Bottom of the lowest band, from local energies, in a rectangular lattice with plane group p2mg

A particle in the infinite continuum has H = −∇² + V, where

V = 0.4 C₁ + 0.3 C₂ − 0.3 C₃
C₁ = cos y
C₂ = sin x sin y
C₃ = cos 2y

The coordinates are the phases bᵢ·r of the cell's reciprocal basis, so ∇² = ∂x² + 0.5∂y², with energies in units of ħ²b₁²/2m. Reciprocal vectors G = (h, j) have integer entries, and |G|² = h² + 0.5j². Bound the least energy E₀, which is measured from V's mean.

Bounds are rounded outwards (lower ones down, upper ones up). Percentages come from the printed numbers.

Term by term V ≥ −(0.4×1 + 0.3×1 + 0.3×1) = −1, and subdividing the cell proves V ≥ v = −0.729. To improve on E₀ ≥ −0.729, write H = (∇ + ∇S)†·(∇ + ∇S) + ε, with S real and periodic. Here ε = V + ∇²S − |∇S|² is the local energy of exp(−S). The first term is nonnegative and annihilates exp(−S), so min ε ≤ E₀ ≤ max ε (Barta).

Build S from C₁, C₂ and C₃. Each symmetrized wave C below has −∇²C = tC, so its coefficient in ∇Cᵢ·∇Cⱼ is that in CᵢCⱼ times (tᵢ + tⱼ − t)/2.

wave | t | size at most
C₁ | 0.5 | 1
C₂ | 1.5 | 1
C₃ | 2 | 1
C₄ = sin x sin 2y | 3 | 1
C₅ = cos 2x | 4 | 1
C₆ = cos 3y | 4.5 | 1
C₇ = sin x sin 3y | 5.5 | 1
C₈ = cos 2x cos 2y | 6 | 1
C₉ = cos 4y | 8 | 1

C₁² = 1/2 + (1/2) C₃, so |∇C₁|² = 1/4 − (1/4) C₃
C₁C₂ = (1/2) C₄, so ∇C₁·∇C₂ = −(1/4) C₄
C₁C₃ = (1/2) C₁ + (1/2) C₆, so ∇C₁·∇C₃ = (1/2) C₁ − (1/2) C₆
C₂² = 1/4 − (1/4) C₃ − (1/4) C₅ + (1/4) C₈, so |∇C₂|² = 3/8 − (1/8) C₃ + (1/8) C₅ − (3/8) C₈
C₂C₃ = −(1/2) C₂ + (1/2) C₇, so ∇C₂·∇C₃ = −(1/2) C₂ − (1/2) C₇
C₃² = 1/2 + (1/2) C₉, so |∇C₃|² = 1 − C₉

For S = s₁C₁ + s₂C₂ + s₃C₃, ε has mean −0.25 s₁² − 0.375 s₂² − s₃², and its terms include C₁ times 0.4 − 0.5 s₁ − s₁s₃, C₂ times 0.3 − 1.5 s₂ + s₂s₃ and C₃ times −0.3 − 2 s₃ + 0.25 s₁² + 0.125 s₂².

The coefficients 0.8, 0.2 and −0.15 would make ∇²S cancel V. Tuned for a term-by-term estimate, S = 0.88 C₁ + 0.19 C₂ − 0.05 C₃ gives
ε = −0.2096375 + 0.004 C₁ + 0.0055 C₂ − 0.0018875 C₃ + 0.0836 C₄ − 0.0045125 C₅ − 0.044 C₆ − 0.0095 C₇ + 0.0135375 C₈ + 0.0025 C₉.
The waves add up to at most 0.1691 in size, so E₀ ≥ −0.379.

Tuned for the true minimum, S = 0.77 C₁ + 0.13 C₂ − 0.048 C₃ gives
ε = −0.1568665 + 0.05196 C₁ + 0.09876 C₂ − 0.0536625 C₃ + 0.05005 C₄ − 0.0021125 C₅ − 0.03696 C₆ − 0.00624 C₇ + 0.0063375 C₈ + 0.002304 C₉.
Subdivision proves −0.236 ≤ ε ≤ 0.08 everywhere.

Since min ε is concave in S, it can be maximized numerically, and then proved by subdivision. The listed waves join S in order of their terms' sizes in the last ε above. The shortfall is measured from the upper end of −0.20488141 ≤ E₀ ≤ −0.20488140, which Ritz's method and a Schur complement give in 489 fully symmetric functions (the ground state is positive, so it has that symmetry).

waves in S | rounded coefficients of C₁, C₂, C₃ | E₀ ≥ | relative shortfall | time
C₁, C₂ and C₃ | 0.78, 0.13, −0.048 | −0.235 | 15% | 25 ms
+ C₄, C₆ | 0.83, 0.17, −0.052 | −0.2148 | 4.8% | 71 ms
+ C₅, C₇, C₈, C₉ | 0.86, 0.18, −0.049 | −0.2071 | 1.1% | 0.1 s
+ 9 more from the previous row's ε | 0.87, 0.18, −0.048 | −0.20507 | 0.092% | 0.1 s
+ 18 more from the previous row's ε | 0.87, 0.18, −0.048 | −0.2048844 | 0.0015% | 1.1 s

The dual of the first row minimizes the energy over densities subject only to the uncertainty relation ⟨−∇²⟩ ≥ (1/16) ⟨C₁⟩²/⟨1/4 − (1/4) C₃⟩ and those for other mixtures of C₁, C₂ and C₃. These means are uncertified:

mean of | relaxed density | ground state
C₁ | −0.58 | −0.66
C₂ | −0.10 | −0.06
C₃ | 0.38 | 0.28
−∇² | 0.14 | 0.16

Second-order perturbation theory gives −0.4²×(1/2)/0.5 − 0.3²×(1/4)/1.5 − 0.3²×(1/2)/2 ≈ −0.1975, which is provably too high, by about 3.6% of |E₀|.